A parabolic quantum dot with Rashba coupling in a magnetic field

An electron in the continuum plane has H = ½π² + 2r² + (σ_xπ_y − σ_yπ_x) − 0.1σ_z, with π = p + 1.5(−y, x) for a field B = 3, Pauli matrices σ and ħ = m = e = 1. Enclose E, the second level with J = L_z + σ_z/2 = 1/2.

Bounds, including intermediate ones, are rounded outwards (lower ones down, upper ones up). Relative gaps and percentages come from the printed numbers.

The Fock–Darwin frequencies are Ω = √(4 + 2.25) = 2.5 and Ω ± B/2 = 4 and 1. With n₊ and n₋ circular quanta, L_z = n₊ − n₋ and the energy is 2.5 + 4n₊ + n₋ − 0.1σ_z. The coupling raises n₊ while turning ↑ to ↓, with the squared element (1·4)²(n₊ + 1)/2.5 = 6.4(n₊ + 1), and raises n₋ while turning ↓ to ↑, with 0.4(n₋ + 1). The sector is a chain with energies aᵢ and bonds bᵢ from i to i + 1:
i | n₊, n₋, spin | aᵢ | bᵢ²
0 | 0, 0, ↑ | 2.4 | 6.4
1 | 1, 0, ↓ | 6.6 | 0.4
2 | 1, 1, ↑ | 7.4 | 12.8
3 | 2, 1, ↓ | 11.6 | 0.8
4 | 2, 2, ↑ | 12.4 | 19.2
5 | 3, 2, ↓ | 16.6 | 1.2
6 | 3, 3, ↑ | 17.4 | 25.6
7 | 4, 3, ↓ | 21.6 | 1.6
8 | 4, 4, ↑ | 22.4 | 32
9 | 5, 4, ↓ | 26.6 | 2

Cutting the chain gives upper bounds. For lower bounds, Cauchy–Schwarz trades each bond b of the tail for shifts −w and −b²/w of its two sites. If the tail then stays above ε, there are at most as many levels below ε as negative pivots dᵢ = aᵢ − ε − bᵢ²/dᵢ₊₁.

Keep 4 sites, with w alternating between 0.15 and 1.8 from b₃ on. Site 4 becomes 12.4 − 1.8 − 0.8/0.15 ≥ 5.266, and site 5 becomes 16.6 − 0.15 − 19.2/1.8 ≥ 5.783. Every two sites these rise by 2.3 and 1.4. At ε = 5.231:
  d₃ = 6.369 − 0.15 ≈ 6.219
  d₂ = 2.169 − 12.8/6.219 ≈ 0.110791
  d₁ = 1.369 − 0.4/0.110791 ≈ −2.2414
  d₀ = −2.831 + 6.4/2.2414 ≈ 0.024
With one negative pivot, E ≥ 5.231. The plain cut at ε = 5.267 has
  d₃ = 6.333
  d₂ = 2.133 − 12.8/6.333 ≈ 0.11184
  d₁ = 1.333 − 0.4/0.11184 ≈ −2.2435
  d₀ = −2.867 + 6.4/2.2435 ≈ −0.014
With two negative pivots, E ≤ 5.267.

Keep 8 sites, with w alternating between 0.11 and 1.6 from b₇ on. Site 8 becomes 22.4 − 1.6 − 1.6/0.11 ≥ 6.25454545, and site 9 becomes 26.6 − 0.11 − 32/1.6 ≥ 6.49000000. Every two sites these rise by 1.4 and 1.0. At ε = 5.23226715:
  d₇ = 16.36773285 − 0.11 ≈ 16.257733
  d₆ = 12.16773285 − 25.6/16.257733 ≈ 10.5930976
  d₅ = 11.36773285 − 1.2/10.5930976 ≈ 11.25445154
  d₄ = 7.16773285 − 19.2/11.25445154 ≈ 5.46174123
  d₃ = 6.36773285 − 0.8/5.46174123 ≈ 6.2212594148
  d₂ = 2.16773285 − 12.8/6.2212594148 ≈ 0.1102716277
  d₁ = 1.36773285 − 0.4/0.1102716277 ≈ −2.25967348
  d₀ = −2.83226715 + 6.4/2.25967348 ≈ 0.00000046
With one negative pivot, E ≥ 5.23226715. The plain cut at ε = 5.23226727 has
  d₇ = 16.36773273
  d₆ = 12.16773273 − 25.6/16.3677 ≈ 10.60368
  d₅ = 11.36773273 − 1.2/10.60368 ≈ 11.25456447
  d₄ = 7.16773273 − 19.2/11.25456447 ≈ 5.46175823
  d₃ = 6.36773273 − 0.8/5.46175823 ≈ 6.2212597507
  d₂ = 2.16773273 − 12.8/6.2212597507 ≈ 0.1102716188
  d₁ = 1.36773273 − 0.4/0.1102716188 ≈ −2.25967389
  d₀ = −2.83226727 + 6.4/2.25967389 ≈ −0.00000018
With two negative pivots, E ≤ 5.23226727.

In exact arithmetic, with gaps relative to the oscillator energy 2.5:
sites | first w | lower | upper | relative gap | seconds
2 | 0.99 | 4.7 | 7.8 | 1.2 | 0.04
3 | 2.1 | 5.1 | 7.0 | 0.76 | 0.04
4 | 0.15 | 5.231 | 5.267 | 0.014 | 0.04
5 | 1.8 | 5.2316 | 5.2406 | 0.0036 | 0.04
6 | 0.12 | 5.23226 | 5.23238 | 4.8e-5 | 0.04
8 | 0.11 | 5.23226715 | 5.23226727 | 4.8e-8 | 0.04

The eigenstate's weights on sites 0 to 7 are about 0.0174, 0.0218, 0.7165, 0.2369, 0.0064, 9.6e-4, 1.0e-5 and 1.0e-6 (uncertified). They give ⟨σ_z⟩ ≈ 0.481. Second-order perturbation theory from site 1 gives 6.6 + 6.4/4.2 − 0.4/0.8 ≈ 7.624, which is above the best upper bound by 95.7% of 2.5.

The lowest level at six values of J:
J | without the coupling | lower | upper
3/2 | 6.4 | 4.33292 | 4.33293
1/2 | 2.4 | 1.19743 | 1.19744
−1/2 | 2.6 | 1.78219 | 1.78220
−3/2 | 3.6 | 2.54579 | 2.54580
−5/2 | 4.6 | 3.35993 | 3.35994
−7/2 | 5.6 | 4.20136 | 4.20137
Of these, J = 1/2 is the lowest. Any other J has n₊ ≥ 2 or n₋ ≥ 4, so its quanta carry at least 4. Completing squares with a share 0.65 of that energy absorbs the coupling, and leaves at least 2.5 + 0.35·4 + min(−0.1 − 1.6/0.65, 0.1 − 0.4/0.65) ≥ 1.338, so J = 1/2 is the ground state.